Seven quantum particles joined as a network of 13 bonds: bounds from springs

Seven distinguishable particles of mass 1 move in the three-dimensional continuum at zero total momentum. They are bonded along 12, 13, 16, 23, 24, 25, 26, 27, 36, 37, 45, 46, 56, and H = Σpᵢ²/2mᵢ + Σ_bonds v(r), with ħ = 1. Bound the ground-state energy E for v = √r and v = r⁶.

Bounds are rounded outwards (lower ones down, upper ones up), and the constants in their formulas in the safe direction; error margins can move even an exact value by one in its last digit. Percentages come from the printed numbers.

If the kinetic energy is at least Σap², with each p conjugate to its bond, then E is at least the sum of the lowest levels e(a) of ap² + v. The naive split divides each particle's 1/2m equally among its bonds. Any springs kr²/2 on the bonds give a split that wastes nothing: if their ground state has ⟨r²⟩ = (3/2)D on a bond, then a = kD²/2 and p = Σₗ⟨rₗ·r⟩pₗ/⟨r²⟩ (optimized Hall–Post). In the tables D, a and e are rounded down in turn, and sums count each bond of a row. For k = 1 the normal modes' z = ω² solve (z − 4)(z − 7)(z⁴ − 15z³ + 78z² − 164z + 118) = 0, and are 1.63, 2.47, 4, 4.79, 6.11, 7, so Σω = ΣD ≈ 12.2.
bonds | naive a | D | a
12 | 1/6 + 1/12 = 1/4 | 0.91277 | 0.41657
13 | 1/6 + 1/8 = 7/24 | 0.96392 | 0.46457
16 | 1/6 + 1/10 = 4/15 | 0.93672 | 0.43872
23 | 1/12 + 1/8 = 5/24 | 0.84662 | 0.35838
24, 25 | 1/12 + 1/6 = 1/4 | 0.92044 | 0.42360
26 | 1/12 + 1/10 = 11/60 | 0.79537 | 0.31630
27 | 1/12 + 1/4 = 1/3 | 1.03049 | 0.53095
36 | 1/8 + 1/10 = 9/40 | 0.89463 | 0.40018
37 | 1/8 + 1/4 = 3/8 | 1.06329 | 0.56529
45 | 1/6 + 1/6 = 1/3 | 0.99999 | 0.49999
46, 56 | 1/6 + 1/10 = 4/15 | 0.93522 | 0.43731

For v = √r, scaling gives e(a) ≥ 1.83339 a^(1/5). The best springs obey k ∝ 1/D^(3/4), solved by iteration (0.06 s) and rounded.
bond | naive e | e at k = 1 | tuned k | D | a | e
12 | 1.389 | 1.53883 | 0.89 | 0.97028 | 0.41894 | 1.54058
13 | 1.432 | 1.57276 | 0.85 | 1.03462 | 0.45493 | 1.56618
16 | 1.407 | 1.55486 | 0.87 | 0.99659 | 0.43203 | 1.55009
23 | 1.339 | 1.49321 | 0.94 | 0.89741 | 0.37851 | 1.50962
24 (×2) | 1.389 | 1.54399 | 0.88 | 0.98273 | 0.42493 | 1.54496
26 | 1.305 | 1.45637 | 1 | 0.82978 | 0.34426 | 1.48126
27 | 1.471 | 1.61534 | 0.78 | 1.15212 | 0.51767 | 1.60718
36 | 1.360 | 1.52653 | 0.91 | 0.94519 | 0.40648 | 1.53130
37 | 1.506 | 1.63572 | 0.76 | 1.19554 | 0.54314 | 1.62269
45 | 1.471 | 1.59605 | 0.82 | 1.08625 | 0.48377 | 1.58555
46 (×2) | 1.407 | 1.55386 | 0.87 | 0.99950 | 0.43456 | 1.55190
Summing over bonds gives E ≥ 18.272 (naive), 20.18537 (k = 1) and 20.18817 (tuned k). Parabolas α + 0.254 kr²/2 that touch v lie above it, so envelope theory gives Σα + (3/2)Σω ≤ 12.810 + 16.966 × √0.254, and E ≤ 21.361. A Gaussian with variances sD has ⟨H⟩ ≤ 4.2414/s + 16.042 s^(1/4), so E ≤ 20.279 at s = 1.05. Write it as exp(−ρ²/4s). Any function of this hyperradius ρ sees at most −0.94254∇² + 7.8706 √ρ in 18 dimensions, the operator that reproduces those terms, so E ≤ 20.260.
Thus 20.18817 ≤ E ≤ 20.260. Relative to the best upper bound, the three splits fall short by 9.8%, 0.37% and 0.35%, and the envelope misses by 5.4%. Tuning the springs closes 4% of the gap left at k = 1.

For v = r⁶, scaling gives e(a) ≥ 4.33859 a^(3/4). The best springs obey k ∝ D², solved by iteration (0.06 s) and rounded.
bond | naive e | e at k = 1 | tuned k | D | a | e
12 | 1.533 | 2.2496 | 0.83 | 0.99853 | 0.41378 | 2.2383
13 | 1.721 | 2.4413 | 0.9 | 1.03536 | 0.48238 | 2.5112
16 | 1.609 | 2.3387 | 0.87 | 1.01821 | 0.45098 | 2.3876
23 | 1.337 | 2.0095 | 0.73 | 0.93598 | 0.31976 | 1.8448
24 (×2) | 1.533 | 2.2780 | 0.84 | 1.00208 | 0.42174 | 2.2705
26 | 1.215 | 1.8298 | 0.67 | 0.89647 | 0.26922 | 1.6215
27 | 1.903 | 2.6986 | 0.96 | 1.06905 | 0.54857 | 2.7654
36 | 1.417 | 2.1829 | 0.82 | 0.98456 | 0.39743 | 2.1716
37 | 2.079 | 2.8284 | 1 | 1.09105 | 0.59519 | 2.9399
45 | 1.903 | 2.5797 | 0.94 | 1.05703 | 0.52513 | 2.6763
46 (×2) | 1.609 | 2.3331 | 0.86 | 1.01374 | 0.44189 | 2.3514
Summing over bonds gives E ≥ 21.001 (naive), 30.3807 (k = 1) and 30.4004 (tuned k). Parabolas α + 4.01 kr²/2 that touch v lie below it, so envelope theory gives Σα + (3/2)Σω ≥ −11.281 + 16.913 × √4.01, and E ≥ 22.587. A Gaussian with variances sD has ⟨H⟩ ≤ 4.2285/s + 1412.7 s³, so E ≤ 31.723 at s = 0.178. Functions of its hyperradius see at most −0.93967∇² + 0.17838 ρ⁶ in 18 dimensions, so E ≤ 31.340.
Thus 30.4004 ≤ E ≤ 31.340. Relative to the best upper bound, the three splits fall short by 33%, 3.1% and 3.0%, and the envelope misses by 28%. Tuning the springs closes 2% of the gap left at k = 1.